Ground state of 9 logarithmic charges on the half-line x > 0 beside 1 fixed charge

9 classical unit charges move on the half-line x > 0, with the pair energy −ln|x − x′|. Each also has the energy U(x) = (1/2)x − 2 ln|x|, from a uniform field and a charge 2 fixed at 0. Find the lowest energy E₀, and how close small clusters come to it from below.

Bounds are rounded outwards (lower ones down, upper ones up). Gaps come from the printed bounds.

With the order fixed, every term is convex, so the energy lies above its tangent plane and a stationary point is that sector's minimum. Following Stieltjes, let y = Π(x − x_i). The force on x_i from the other mobile charges is y″/(2y′), and must equal U′ = 1/2 − 2/x. So xy″ + (−x + 4)y′ vanishes at all 9 zeros of y, and is a multiple of y. The leading power fixes the factor as −9.

The operator acts as x ↦ −x + 4, x² ↦ −2x² + 10x, x³ ↦ −3x³ + 18x², x⁴ ↦ −4x⁴ + 28x³, x⁵ ↦ −5x⁵ + 40x⁴, x⁶ ↦ −6x⁶ + 54x⁵, x⁷ ↦ −7x⁷ + 70x⁶, x⁸ ↦ −8x⁸ + 88x⁷, x⁹ ↦ −9x⁹ + 108x⁸. Matching powers from the top, each coefficient is the one before times −108, −44, −70/3, −27/2, −8, −14/3, −18/7, −5/4, −4/9, so y is proportional to the Laguerre polynomial x⁹ − 108x⁸ + 4752x⁷ − 110880x⁶ + 1496880x⁵ − 11975040x⁴ + 55883520x³ − 143700480x² + 179625600x − 79833600, with zeros at 0.934, 2.209, 3.982, 6.303, 9.245, 12.919, 17.514, 23.395, 31.5.

The energy needs only symmetric functions. The discriminant Π(x_i − x_j)² is 2⁷⁶·3⁴⁷·5¹²·7¹⁰·11⁷, while |y(0)| = 2⁹·3⁴·5²·7·11 and Σx = 108. So
E₀ = 54 − 56 ln 2 − 31.5 ln 3 − 10 ln 5 − 7 ln 7 − 5.5 ln 11,
which lies between −62.326704 and −62.326703.

Cluster bounds, for comparison. Averaging over all subsets of m charges, E is 72/(m(m − 1)) times the mean energy of a subset in the weaker field tU, with t = (m − 1)/8. The same equation gives a subset's minimum, here for some of the m. The last column is the gap per pair, relative to the unit coupling.
m | t | polynomial | best positions | minimum | factor | lower bound | gap
2 | 1/8 | x² − 24x + 48 | 2.202, 21.798 | −2.44312 | 36 | −87.953 | 71%
3 | 1/4 | x³ − 36x² + 288x − 384 | 1.663, 9.177, 25.16 | −6.42046 | 12 | −77.046 | 41%
4 | 3/8 | 3x⁴ − 144x³ + 2016x² − 8960x + 8960 | 1.396, 5.751, 13.7, 27.153 | −11.96709 | 6 | −71.803 | 26%
6 | 5/8 | … | 1.124, 3.378, 6.913, 11.976, 19.074, 29.535 | −27.63678 | 12/5 | −66.329 | 11%
8 | 7/8 | … | 0.983, 2.476, 4.621, 7.496, 11.22, 15.999, 22.237, 30.968 | −49.28675 | 9/7 | −63.369 | 2.9%